Casimir bounds for Fe₁₆ as a pair of 8-rings joined by one bond

All 16 sites are Fe³⁺ (s = 5/2). H = Σ J Sᵢ·Sⱼ over 17 bonds (model values, cm⁻¹):
J = 60 on 1–9
J = 40 on 1–2, 1–8, 9–10, 9–16
J = 20 on 2–3, 3–4, 4–5, 5–6, 6–7, 7–8, 10–11, 11–12, 12–13, 13–14, 14–15, 15–16
Bound E₀, the lowest of its 2.8×10¹² energies, by splitting H into solvable pieces.

Bounds, including those in the coupled state's steps, are rounded outwards (lower ones down, upper ones up). Gaps, the slack and its shares come from the printed numbers.

If H is a sum of pieces, E₀ is at least the sum of their lowest eigenvalues. S(A) sums the spins on the sites A, so S(A)² = Σ s(s+1) + 2Σ Sᵢ·Sⱼ. Two such spins of sizes a and b, coupled to c (written a ⊗ b → c), have S(A)·S(B) = [c(c+1) − a(a+1) − b(b+1)]/2. Images are under the 8 symmetries generated by (10 16)(11 15)(12 14), (2 8)(3 7)(4 6) and (1 9)(2 10)(3 11)(4 12)(5 13)(6 14)(7 15)(8 16).

Minimizing each bond, E₀ ≥ −4×40×(5/2)×(5/2 + 1) − 60×(5/2)×(5/2 + 1) − 12×20×(5/2)×(5/2 + 1) = −4025. That would need S₁·S(2,8,9) = −3×8.75 = −26.25, below its minimum −21.25.

A star is a site with some of its neighbours. A linear program shares the couplings among stars:
  30 S₁·S(2,8,9) ≥ −30×(5/2)×(15/2 + 1) = −637.5; likewise S₉·S(1,10,16)
  10 S₁·S(2,8) ≥ −10×(5/2)×(5 + 1) = −150; likewise S₉·S(10,16)
  20 S₃·S(2,4) ≥ −20×(5/2)×(5 + 1) = −300; likewise S₇·S(6,8), S₁₁·S(10,12) and S₁₅·S(14,16)
  20 S₅·S(4,6) ≥ −20×(5/2)×(5 + 1) = −300; likewise S₁₃·S(12,14)
Pairs in several pieces get their full J: 30 + 10 = 40 on 1–2; 2×30 = 60 on 1–9 (and pairs equivalent by symmetry). So E₀ ≥ −2×637.5 − 2×150 − 4×300 − 2×300 = −3375.

Any state's mean energy bounds E₀ from above. A collinear state with 2, 4, 6, 8, 9, 11, 13, 15 down satisfies every bond and gives −375 − 4×250 − 12×125 = −2875. In a coupled state Sᵢ acts as gᵢS(A) (projection theorem), with g = 1 at first. Joining A to B adds the energy K times the product S(A)·S(B), where K = Σ J gᵢgⱼ over the bonds between them:
  Align S(2,8,9) to 15/2: g = 1/3.
  Align S(3,5) to 5: g = 1/2.
  Align S(10,16) to 5: g = 1/2.
  Align S(11,13) to 5: g = 1/2.
  S(3,5) with S₄, 5 ⊗ 5/2 → 5/2: product (8.75 − 30 − 8.75)/2 = −15, K = 2×20×(1/2) = 20, energy −300; g scales by (30 − 15)/8.75 = 12/7 and −5/7.
  S(11,13) with S₁₂, 5 ⊗ 5/2 → 5/2: product (8.75 − 30 − 8.75)/2 = −15, K = 2×20×(1/2) = 20, energy −300; g scales by (30 − 15)/8.75 = 12/7 and −5/7.
  S(3,4,5) with S₇, 5/2 ⊗ 5/2 → 5: product (30 − 8.75 − 8.75)/2 = 6.25, K = 0, energy 0; g scales by 1/2 and 1/2.
  S(3,4,5,7) with S₆, 5 ⊗ 5/2 → 5/2: product (8.75 − 30 − 8.75)/2 = −15, K = 20×(3/7) + 20×(1/2) = 130/7, energy −1950/7; g scales by (30 − 15)/8.75 = 12/7 and −5/7.
  S₁ with S(2,8,9), 5/2 ⊗ 15/2 → 5: product (30 − 8.75 − 63.75)/2 = −21.25, K = 2×40×(1/3) + 60×(1/3) = 140/3, energy −2975/3; g scales by (8.75 − 21.25)/30 = −5/12 and 17/12.
  S(11,12,13) with S₁₅, 5/2 ⊗ 5/2 → 5: product (30 − 8.75 − 8.75)/2 = 6.25, K = 0, energy 0; g scales by 1/2 and 1/2.
  S(3…7) with S(10,16), 5/2 ⊗ 5 → 15/2: product (63.75 − 8.75 − 30)/2 = 12.5, K = 0, energy 0; g scales by (8.75 + 12.5)/63.75 = 1/3 and 2/3.
  S(11,12,13,15) with S₁₄, 5 ⊗ 5/2 → 5/2: product (8.75 − 30 − 8.75)/2 = −15, K = 20×(3/7) + 20×(1/2) = 130/7, energy −1950/7; g scales by (30 − 15)/8.75 = 12/7 and −5/7.
  S(1,2,8,9) with S(11…15), 5 ⊗ 5/2 → 15/2: product (63.75 − 30 − 8.75)/2 = 12.5, K = 0, energy 0; g scales by (30 + 12.5)/63.75 = 2/3 and 1/3.
  S(1,2,8,9,11…15) with S(3…7,10,16), 15/2 ⊗ 15/2 → 0: product (0 − 63.75 − 63.75)/2 = −63.75, K = 20×(12/49)×(17/54) + 20×(2/7)×(17/54) + 2×40×(17/54)×(1/3) + 20×(12/49)×(1/3) + 20×(2/7)×(1/3) = 8660/567, energy < −973.6.
So E₀ ≤ −2×300 − 2×1950/7 − 2975/3 − 973.6 < −3122.4, with S = 0.

method | certified E₀ | relative gap to −3247.5
17 bonds | ≥ −4025.0 | 24%
+ 22 stars | ≥ −3375.0 | 3.9%
+ mixtures of S(A)², S(B)², S(A)·S(B) on pairs, ≤ 6 connected sites, stars or bicliques (0.4 s) | ≥ −3375.0 | 3.9%
SDP, ⟨O†O⟩ ≥ 0 for O linear in the spins (31 moments, <0.1 s) | ≥ −4025.1 | 24%
SDP, O quadratic (1283 moments, 3 s) | ≥ −3256.4 | 0.27%
collinear | ≤ −2875.0 | 11%
coupled | ≤ −3122.4 | 3.9%
matrix-product state (80 multiplets kept, S = 0, 4 s) | ≤ −3247.5 | 0

Uncertified ⟨Sᵢ·Sⱼ⟩, averaged over images, in the matrix-product state (coupled state in brackets): −6.93 (−6.89) on 1–2, −6.85 (−7.08) on 1–9, −7.06 (−5.48) on 2–3, −7.27 (−7.50) on 3–4, −7.25 (−6.96) on 4–5. The last split's slack, −3247.5 + 3375 = 127.5, divides among its pieces by how far their means in that state (from unrounded correlations) exceed their minima:
piece | mean | minimum | share with images
20 S₃·S(2,4) | −286.8 | −300 | 41%
30 S₁·S(2,8,9) | −621.5 | −637.5 | 25%
10 S₁·S(2,8) | −138.7 | −150 | 18%
20 S₅·S(4,6) | −290.1 | −300 | 16%